Temple's bound for HeH₅⁶⁺ as a piece of the body-centred cubic lattice

Nuclei 1–6, of charges 1, 1, 1, 2, 1, 1, are fixed at (0,0,1), (0,2,1), (1,1,0), (1,3,2), (2,0,1) and (3,1,2), in units of 1.5/√3. An electron in ℝ³, at distances r₁, …, r₆ from them, has H = −½Δ − 1/r₁ − 1/r₂ − 1/r₃ − 2/r₄ − 1/r₅ − 1/r₆ in atomic units. We enclose its ground energy E from a trial function's mean ⟨H⟩ and variance σ².

Bounds are rounded outwards (lower ones down, upper ones up), and gaps come from the printed numbers. Each basis's ⟨H⟩ and Eckart's numerator are rounded up, and ρ and Eckart's denominator down.

The point group is C₁, and no two sites are equivalent. The distances, which the sums use unrounded, are
site | to 1 | to 2 | to 3 | to 4 | to 5 | to 6 | others' charge/distance, summed | ⟨H⟩ in its 1s orbital
1 | 0 | 1.73 | 1.5 | 2.87 | 1.73 | 2.87 | 2.87 | −3.17
2 | 1.73 | 0 | 1.5 | 1.5 | 2.45 | 2.87 | 3.33 | −3.52
3 | 1.5 | 1.5 | 0 | 2.45 | 1.5 | 2.45 | 3.22 | −3.44
4 | 2.87 | 1.5 | 2.45 | 0 | 2.87 | 2.45 | 2.18 | −4.17
5 | 1.73 | 2.45 | 1.5 | 2.87 | 0 | 1.5 | 3.02 | −3.28
6 | 2.87 | 2.87 | 2.45 | 2.45 | 1.5 | 0 | 2.59 | −2.96

If ρ is at most the next level, then ⟨(H−E)(H−ρ)⟩ ≥ 0, so E ≥ ⟨H⟩ − σ²/(ρ − ⟨H⟩) once ⟨H⟩ < ρ. Birman–Schwinger with N Sturmian shells on each of the 6 sites and a bounded tail certifies these floors under the first three levels:
N | lowest | second | third | time
2 | −6.74 | −4.91 | −4.65 | 40 ms
4 | −4.79 | −4.00 | −3.36 | 80 ms
6 | −4.47 | −3.88 | −3.27 | 0.4 s
8 | −4.396 | −3.843 | −3.244 | 2.2 s
So take ρ = −3.85.

As a first trial function u, add up
e^(−2.5r₁²);
e^(−0.3r₂²) + 3e^(−2.5r₂²);
e^(−2.5r₃²);
e^(−0.3r₄²) + 10e^(−2.5r₄²);
e^(−2.5r₅²).
With T = −½Δ and V = T − H, normalized u has ⟨T⟩ = 1.673, ⟨V⟩ = 5.754, ‖Tu‖² = 8.80, 2⟨Tu,Vu⟩ = 29.59 and ⟨V²⟩ = 42.49. So ⟨H⟩ is in [−4.081, −4.080] and σ² = ‖Hu‖² − ⟨H⟩² ≈ 8.80 − 29.59 + 42.49 − 16.65, from unrounded integrals, is at most 5.06, which gives E ≥ −4.081 − 5.06/0.23 ≥ −26.1.

Now give each site Gaussians with exponents 0.06×2.5ʲ, j = 0–31 for s, 1–10 for p, 1–6 for d and 2–4 for f; the interval integrals take 41 s. Temple uses the Ritz vector, and Lehmann's bound is Temple's maximized over the basis, which grows in j or in angular momentum, whichever gives the smaller σ². The split is the percentage of σ² within 0.08 of a site, from 0.08 to 0.8, and beyond 0.8 (uncertified).
basis | size | ⟨H⟩ | σ² ≤ | split | Temple | Lehmann | its gap/(−E)
s, j≤3 | 24 | −4.092 | 2.35 | 37/51/12 | −13.81 | −11.34 | 167%
sp, j≤3 | 78 | −4.179 | 1.99 | 41/52/7 | −10.23 | −7.77 | 83%
spd, j≤3 | 168 | −4.194 | 2.12 | 42/51/7 | −10.36 | −7.53 | 77%
spdf, j≤3 | 252 | −4.211 | 2.29 | 44/50/6 | −10.56 | −7.40 | 73%
spdf, j≤6 | 456 | −4.340 | 2.30 | 88/12/<1 | −9.04 | −5.71 | 32%
spdf, j≤10 | 552 | −4.346 | 0.495 | 100/<1/<1 | −5.35 | −4.67 | 7.5%
spdf, j≤15 | 582 | −4.3469 | 0.0523 | 100/<1/<1 | −4.453 | −4.407 | 1.4%
spdf, j≤20 | 612 | −4.34695 | 0.00538 | 99/<1/1 | −4.3578 | −4.3567 | 0.22%
spdf, j≤25 | 642 | −4.34695 | 0.000623 | 88/5/7 | −4.3483 | −4.3482 | 0.029%
spdf, j≤31 | 678 | −4.346958 | 0.000117 | 35/25/40 | −4.34720 | −4.34716 | 0.0046%
In the last row Temple's bound is 0.000117/0.497 ≈ 0.00024 under ⟨H⟩, and beats the Sturmian floor −4.396.

Raising the top exponent from 55879 to 5.5×10⁶ divides σ² by 9.7 and lifts Temple's bound by 0.095, while the unrounded ⟨H⟩ moves by 3×10⁻⁸. A missing cusp costs variance in proportion to (charge × ψ)² at the site. The best ψ has |ψ| = 0.11 at {1}, |ψ| = 0.37 at {2}, |ψ| = 0.20 at {3}, |ψ| = 1.3 at {4}, |ψ| = 0.11 at {5} and |ψ| = 0.065 at {6}, which, counting every site, predicts shares of <1%, 2%, 1%, 97%, <1% and <1%; within 0.08 of the sites, the row spdf, j≤15 has <1%, 2%, 1%, 97%, <1% and <1%. In the row spdf, j≤6, Lehmann's vector cuts Temple's error, measured from −4.346958, 3.4-fold although only 54% of it is the wanted state; 46% is the last row's second Ritz state, at −3.81.

Leaving out some of the 678 functions moves the two unrounded bounds as follows:
left out | ⟨H⟩ rises by | Lehmann falls by
j>10 | 3.3×10⁻⁵ | 0.32
exponents up to 0.15 | 1.1×10⁻⁶ | 1.0×10⁻⁵
p | 0.0021 | 0.042
d | 0.00079 | 0.011
f | 5.3×10⁻⁵ | 0.0010
those on {1} | 0.00057 | 0.0037
those on {2} | 0.0068 | 0.094
those on {3} | 0.0017 | 0.0064
those on {4} | 0.16 | 0.13
those on {5} | 0.00056 | 0.0029
those on {6} | 0.00027 | 0.0041

The second level's floor from N = 2, −4.91, is under E itself and can't serve as ρ. With ρ = −4 from N = 4, Temple's last gap would be 0.00034 in place of 0.00024. Lehmann's method with two levels under ρ = −3.25 gives E ≥ −4.34705. Its floor for the second level, with the second Ritz value, puts that level in [−3.81283, −3.81272], which is [0.53412, 0.53433] above E. By Eckart's inequality, at most (⟨H⟩ − E)/(ρ − E) ≤ 9.2×10⁻⁵/0.497 ≤ 0.00019 of the last Ritz vector's squared norm lies outside the true state. Altogether −4.34705 ≤ E ≤ −4.346958.